Li₂⁵⁺ at a bond length of 2: from a local energy fitted at a few configurations to a proof

An electron moves around two fixed nuclei on the z axis: A, of charge 3, at z = −1, and B, of charge 3, at z = 1. Its distances are a from A and b from B. E is the ground-state energy. In atomic units, without the constant Coulomb energy between A and B,
  H = −∇²/2 + V, with V = −3/a − 3/b.
A large variational calculation gives E ≈ −6.10772 (computed), and the continuum starts at 0. The task is to prove a lower bound without a basis set.

Use the prolate spheroidal coordinates λ = (a + b)/2 and μ = (a − b)/2, and let p = λ² − μ², so that λ ≥ 1, −1 ≤ μ ≤ 1 and V = −6λ/p. The lowest state is unique and has no nodes, so it is a function of λ and μ that is even in μ. With Δ = ∇²,
  |∇λ|² = (λ² − 1)/p, |∇μ|² = (1 − μ²)/p, ∇λ·∇μ = 0, Δλ = 2λ/p, Δμ = −2μ/p.

The local energy of φ = exp(−S) is
  W = Hφ/φ = V + ΔS/2 − |∇S|²/2.
For any state ψ of this form, integration by parts gives ⟨ψ|H − W|ψ⟩ = ∫|∇ψ − ψ∇φ/φ|²/2 ≥ 0, so E ≥ inf W (Barta's inequality). Here S must be finite inside the region. It may have cusps, but no kink across a surface, which would add a delta function to W. It is easy to choose the coefficients that maximize the lowest W on a sample of configurations, but that proves nothing, since the optimum tends to push W down wherever it is not sampled. So minimize W numerically to find a counterexample, a simple configuration where W is lower, add it to the sample, and optimize again. The coefficients are rounded one at a time, optimizing the rest again. Rounding can lower W a little. The final bound is a round number just below inf W, and its gap to E comes from the printed numbers. Where W can diverge, the constraint is that its leading coefficient is not negative. Limits are for ε → 0⁺.

Take S = αλ + β ln(2 + μ²) + γ ln(0.2 + μ²) + δ ln(0.5 + λ), for which
  W = (α − 6)λ/p + δλ/(p(0.5 + λ)) − δ(λ² − 1)/(2p(0.5 + λ)²) + γ(1 − μ²)/(p(0.2 + μ²)) − 2γμ²/(p(0.2 + μ²)) − 2γμ²(1 − μ²)/(p(0.2 + μ²)²) + β(1 − μ²)/(p(2 + μ²)) − 2βμ²/(p(2 + μ²)) − 2βμ²(1 − μ²)/(p(2 + μ²)²) − (α + δ/(0.5 + λ))²(λ² − 1)/(2p) − (1 − μ²)(2γμ/(0.2 + μ²) + 2βμ/(2 + μ²))²/(2p).
The last three terms of S were picked by scanning about 25 simple ones, with constants sized from the variational wave function. That scan already optimized S over all configurations, and proved E ≥ −6.142 with
  S = 3.43λ − 3.56 ln(2 + μ²) − 0.298 ln(0.2 + μ²) − 0.45 ln(0.5 + λ).
Here the coefficients are found again from a sample, and the known optimum's gap to E sets how finely to round, and when to stop.

Begin with a sample of typical configurations, drawn at random from the variational wave function and moved to the nearest points of a coarse grid:
  λ = 1.2, μ = 1 (on the axis, 0.20 from B): W ≈ −16.4 + 2.73α − 1.52β − 3.79γ + 1.43δ − (0.707α + 0.416δ)²
  λ = 1.1, μ = 1 (on the axis, 0.10 from B): W ≈ −31.43 + 5.238α − 3.175β − 7.937γ + 3.078δ − (0.7071α + 0.4419δ)²
  λ = 1.1, μ = 0.5 (0.60 from B): W ≈ −6.875 + 1.146α + 0.03858β − 1.35γ + 0.6734δ − (0.3307α + 0.2067δ)² − (0.2778β + 1.389γ)²
  λ = 1.2, μ = 0.5 (0.70 from B): W ≈ −6.0504 + 1.0084α + 0.031124β − 1.0893γ + 0.52921δ − (0.42997α + 0.25292δ)² − (0.24949β + 1.2475γ)²
  λ = 1.04, μ = 0.5 (0.54 from B): W ≈ −7.504 + 1.251α + 0.04454β − 1.559γ + 0.7914δ − (0.2215α + 0.1438δ)² − (0.2985β + 1.492γ)²
  λ = 1.6, μ = 1 (on the axis, 0.60 from B): W ≈ −6.1538 + 1.0256α − 0.42735β − 1.0684γ + 0.37502δ − (0.70711α + 0.33672δ)²
The last was added because the fit to the others overshot the computed E by too much.

Round 1. The best coefficients for the sample are about δ = −0.48, γ = 0.26, β = −5.04 and α = 3.392, and the lowest W in it is then −5.983. That is above the computed E, so W must be lower somewhere else.
A counterexample is λ = 1 + ε, μ = 1 (at B), where
  εW → α/2 − β/3 − 5γ/6 + δ/3 − 3.
With these coefficients that is −0.00067, so W → −∞. Add it to the sample.

Round 2. The best coefficients for the sample are about δ = −0.48, γ = 0.26, β = −5.041 and α = 3.3927, and the lowest W in it is then −5.984. That is above the computed E, so W must be lower somewhere else.
A counterexample is λ = 1, μ = 0.995 (between A and B, 0.0050 from B), where
  W ≈ −601.5 + 100.25α − 66.275β − 167.36γ + 66.834δ − (0.47061β + 1.1824γ)².
With these coefficients that is −7.15. Add it to the sample.

Round 3. The best coefficients for the sample are about δ = −0.43, γ = 0.25, β = −5.02 and α = 3.369, and the lowest W in it is then −5.989. That is above the computed E, so W must be lower somewhere else.
A counterexample is λ = 1, μ = 0.9 (between A and B, 0.10 from B), where
  W ≈ −31.579 + 5.2632α − 2.8836β − 9.0399γ + 3.5088δ − (0.45295β + 1.2602γ)².
With these coefficients that is −6.977. Add it to the sample.

Round 4. The best coefficients for the sample are about δ = 0.041, γ = 0, β = −4.415 and α = 3.161, and the lowest W in it is then −6.068. That is above the computed E, so W must be lower somewhere else.
A counterexample is λ = 1, μ = 0.8 (between A and B, 0.20 from B), where
  W ≈ −16.67 + 2.778α − 1.152β − 4.856γ + 1.852δ − (0.4285β + 1.347γ)².
With these coefficients that is −6.305. Add it to the sample.

Round 5. The best coefficients for the sample are about δ = −0.17, γ = −0.264, β = −3.706 and α = 3.279, and the lowest W in it is then −6.102. That is above the computed E, so W must be lower somewhere else.
A counterexample is λ = 1.2, μ = 0.7 (0.50 from B), where
  W ≈ −7.5789 + 1.2632α − 0.28354β − 1.822γ + 0.6629δ − (0.48123α + 0.28307δ)² − (0.2913β + 1.0512γ)².
With these coefficients that is −6.200. Add it to the sample.

Round 6. The best coefficients for the sample are about δ = −0.46, γ = −0.412, β = −3.289 and α = 3.428, and the lowest W in it is then −6.115.
A counterexample is λ = 1, μ = 0 (between A and B, in the midplane), where
  W = α + β/2 + 5γ + 2δ/3 − 6.
With these coefficients that is −6.583. Add it to the sample.

Round 7. The best coefficients for the sample are about δ = −0.45, γ = −0.297, β = −3.565 and α = 3.431, and the lowest W in it is then −6.138.
A counterexample is λ = 1, μ = 0.76 (between A and B, 0.24 from B), where
  W ≈ −14.2045 + 2.36742α − 0.846919β − 4.14152γ + 1.57828δ − (0.416978β + 1.3822γ)².
With these coefficients that is −6.142. Add it to the sample.

Round 8. The best coefficients for the sample are about δ = −0.445, γ = −0.297, β = −3.565 and α = 3.429, and the lowest W in it is then −6.138.
A counterexample is λ = 1.32, μ = 0.76 (0.56 from B), where
  W ≈ −6.799 + 1.133α − 0.3071β − 1.502γ + 0.5265δ − (0.5645α + 0.3102δ)² − (0.2511β + 0.8324γ)².
With these coefficients that is −6.144. Add it to the sample.

Round 9. The best coefficients for the sample are about δ = −0.45, γ = −0.298, β = −3.56 and α = 3.43, and the lowest W in it is then −6.141.
No configuration is much lower now. With S = 3.43λ − 3.56 ln(2 + μ²) − 0.298 ln(0.2 + μ²) − 0.45 ln(0.5 + λ), the inequality W ≥ −6.142, with its denominators cleared, was verified rigorously for all configurations by Bernstein subdivision. That proves E ≥ −6.142, which leaves a gap of 0.034 to the computed E. This bound is the same as the one that the scan had already proved. Without rounding, the lowest W in the sample could reach −6.141 (computed). So no coefficients can give more than about that, and the rest of the gap needs more terms.